Frustrating spins 3/2 on a 7-site fragment of the triangular lattice

All 7 sites have spin s = 3/2. H = Σ J Sᵢ·Sⱼ over 7 bonds:
J = 1 on 1–3, 2–6, 3–4, 4–7, 5–6, 5–7
J = x on 4–5
As x rises from 0, bound the first point x* at which the ground state's total spin changes.

Bounds are rounded outwards (lower ones down, upper ones up), and the intercepts and slopes of the states' lines are rounded up. Percentages come from the printed bounds.

Write H = A + xB. For x ≤ 0, Lieb–Mattis applies to the sublattices {1,2,4,5} and {3,6,7}, of spins 4×3/2 = 6 and 3×3/2 = 9/2, so S = 3/2. Let E be the lowest energy with S = 3/2, and F that of the other 10 sectors. Certified diagonalization (0.1 s) gives, at x = 0:
S | multiplets | energy ≥ | slope ⟨B⟩ ≤
1/2 | 210 | −16.819 | 1.506
3/2 | 364 | −17.398 | 1.931
5/2 | 426 | −16.097 | 1.915
7/2 | 400 | −14.284 | 1.921
9/2 | 315 | −11.960 | 1.933
The 6 sectors left out have energy ≥ −9.111.

Split B into solvable pieces:
  S₄·S₅ ≥ −(3/2)×(3/2 + 1) = −3.75
So B ≥ −3.75. By Weyl, F ≥ −16.819 − 3.75x while E's state at x = 0 gives E ≤ −17.397 + 1.931x, so x* ≥ 0.578/5.681 ≥ 0.101.

E and F are concave, so they lie above their chords and below their states' lines ⟨A⟩ + x⟨B⟩. The spin holds while one of E's lines is under F's chords, and has changed once one of F's lines is under E's chords. A coarse scan first finds the spin changed at x = 1, so start there.
x = 1: E ≥ −15.913 with line −14.423 − 1.488x, and F ≥ −16.469 (S = 1/2) with line −15.529 − 0.939x.
  −17.397 + 1.931x minus F's chord is −0.578 at 0 and 1.003 at 1, so x* ≥ 1×0.578/1.581 ≥ 0.36.
  −15.529 − 0.939x minus E's chord is 1.869 at 0 and −0.555 at 1, so x* ≤ 1×1.869/2.424 ≤ 0.78.
x = 0.5: E ≥ −16.499 with line −17.305 + 1.614x, and F ≥ −16.304 (S = 1/2) with line −16.5 + 0.394x.
  [0, 0.5] is safe: at worst, at 0.5, −16.498 < −16.304.
  −17.305 + 1.614x minus F's chord is −0.194 at 0.5 and 0.778 at 1, so x* ≥ 0.5 + 0.5×0.194/0.972 ≥ 0.59.
  −15.529 − 0.939x minus E's chord is 0.5005 at 0.5 and −0.555 at 1, so x* ≤ 0.5 + 0.5×0.5005/1.0555 ≤ 0.74.
x = 0.7: E ≥ −16.2 with line −17.15 + 1.36x, and F ≥ −16.287 (S = 1/2) with line −16.132 − 0.22x.
  −17.15 + 1.36x minus F's chord is −0.166 at 0.5 and 0.089 at 0.7, so x* ≥ 0.5 + 0.2×0.166/0.255 ≥ 0.630.
  −16.132 − 0.22x minus E's chord is 0.257 at 0.5 and −0.086 at 0.7, so x* ≤ 0.5 + 0.2×0.257/0.343 ≤ 0.650.
x = 0.64: E ≥ −16.2835 with line −17.21 + 1.4479x, and F ≥ −16.2788 (S = 1/2) with line −16.2521 − 0.0415x.
  [0.5, 0.64] is safe: at worst, at 0.64, −16.283 < −16.279.
  −17.21 + 1.4479x minus F's chord is −0.004544 at 0.64 and 0.09053 at 0.7, so x* ≥ 0.64 + 0.06×0.004544/0.095074 ≥ 0.6428.
  −16.2521 − 0.0415x minus E's chord is 0.00484 at 0.64 and −0.08115 at 0.7, so x* ≤ 0.64 + 0.06×0.00484/0.08599 ≤ 0.6434.

So 0.6428 ≤ x* ≤ 0.6434. The width is 0.093% of the lower end, and Weyl's bound reached 16% of that end. To first order in x, S = 1/2 would cross at (−16.819 + 17.398)/(1.931 − 1.506) ≈ 1.36. Classical spins start to cant near 0.500. Further diagonalization finds a ground state with S = 1/2 at x = 0.645, 1, 1.5, 2 and 3; S = 3/2 at x = 5 and 10.